How low can the lattice energy of rigid-ion BaY₂O₄ be, over all crystal structures?

Ions are modelled as classical hard spheres with central point charges: Ba²⁺ of radius 1.4 Å, Y³⁺ of radius 0.9 Å and O²⁻ of radius 1.4 Å. Two ions that don't overlap have the energy Z_i Z_j/r, with r in Å, so the unit is e²/(4πε₀ Å), about 14.4 eV. The radii only define a model, which needn't reproduce a real compound. Bound E₀, the infimum of the Ewald energy per formula unit over all periodic arrangements with the composition BaY₂O₄, at any density and with any cell.

Bounds are rounded outwards (lower ones down, upper ones up), and the separate crystals' energies up. Gaps come from the printed bounds, as does the final percentage saved, which is rounded up.

Onsager spreads each charge over its ion's surface. By Newton's theorem no pair energy changes, and the total with the self-energies Z²/(2R) is a nonnegative field energy. So E₀ ≥ −(4/1.4 + 18/0.9 + 16/1.4)/2 ≈ −(2.8571 + 20 + 11.4286)/2 ≥ −17.15. Shells of like sign may overlap, since that only lowers their repulsion. So the cations' shells can grow by δ if the anions' shrink by δ. The best δ solves 4/(1.4 + δ)² + 18/(0.9 + δ)² = 16/(1.4 − δ)², and δ = 0.31 gives E₀ ≥ −(4/1.71 + 18/1.21 + 16/1.09)/2 ≈ −(2.3392 + 14.876 + 14.6789)/2 ≥ −15.95.

The contact distances are Ba–Ba 2.8, Ba–Y 2.3, Ba–O 2.8, Y–Y 1.8, Y–O 2.3, O–O 2.8, and the radius ratios are 1.00 and 0.64. Each structure type (or its antitype) below has its free parameters tuned within a range and is shrunk until ions touch. Only the nearest shells are listed.
type | O around Ba | O around Y | touching, to 0.5% | volume (Å³) | E, at most
spinel | 4 at 2.80, 12 at 4.45 | 6 at 2.34, 2 at 3.97 | Ba–O, O–O | 142 | −13.039
K₂NiF₄ (c/a = 2.8) | 4 at 2.80, 2 at 2.98 | 1 at 2.30, 4 at 3.79 | Ba–O, Y–O | 246 | −10.270
The first is Fd-3m (origin choice 1) with a = 10.43, Ba at (0, 0, 0), Y at (5/8, 5/8, 5/8), O at (0.405, 0.405, 0.405). Separate crystals, BaO (CsCl type, −2.518) + Y₂O₃ (corundum type, −10.881), give −13.399, which is lower.
The spinel type lies 2.911 above the better smearing bound. No shells overlap in it, so all of that is field energy.

More generally, replace each pair energy by a smooth h_ij(r) that is no larger beyond contact. If the matrix of Fourier transforms ĥ_ij(k) is positive semidefinite, the sum of h over all pairs and self-pairs is a sum of squares over k, so E₀ ≥ −[h_BaBa(0) + 2h_YY(0) + 4h_OO(0)]/2. A semidefinite program takes h_ij as a Gaussian-smoothed pair energy plus a polynomial in r² times a Gaussian, and interval arithmetic verifies it. Its dual is the relaxed optimum, a set of neighbour shells (uncertified, and counted only above 0.02 neighbours) that no crystal need have. Gaps are relative to the best lattice energy found.
method | O touching Ba | O touching Y | h_BaBa(0), h_YY(0), h_OO(0) | lower bound | gap | seconds (per Gaussian width)
ionic radii | – | – | 2.857, 10.000, 2.857 | −17.15 | 28% | –
shifted radii | – | – | 2.339, 7.438, 3.670 | −15.95 | 19% | –
degree 3 | 6.58 | 11.3 | 2.272, 6.862, 3.281 | −14.56 | 8.7% | 0.4
degree 7 | 5.18 | 9.96 | 2.128, 6.679, 3.262 | −14.267 | 6.5% | 0.5
degree 15 | 5.08 | 9.84 | 2.117, 6.661, 3.261 | −14.242 | 6.3% | 1.3
degree 23 | 5.08 | 9.84 | 2.1172, 6.6616, 3.2599 | −14.240 | 6.3% | 2.6
So −14.240 ≤ E₀ ≤ −13.399.

nearest shells | relaxed optimum | spinel type
Ba around Ba | 1.12 at 6.96, 7.3 at 9.00 | 4 at 4.52, 12 at 7.37
Y around Ba | 5.38 at 3.72, 4.29 at 5.09 | 12 at 4.32, 16 at 6.77
O around Ba | 5.08 at 2.80, 13.6 at 5.02 | 4 at 2.80, 12 at 4.45
Y around Y | 9.65 at 3.13, 9.76 at 4.51 | 6 at 3.69, 12 at 6.39
O around Y | 9.84 at 2.30, 28.3 at 4.43 | 6 at 2.34, 2 at 3.97
O around O | 9.68 at 2.85, 15.8 at 4.29 | 3 at 2.80, 6 at 3.74
Without the hard cores between like charges, the gap grows by less than a hundredth of itself.

So forming BaY₂O₄ from the separate crystals above can save at most 6.3% of their lattice energy.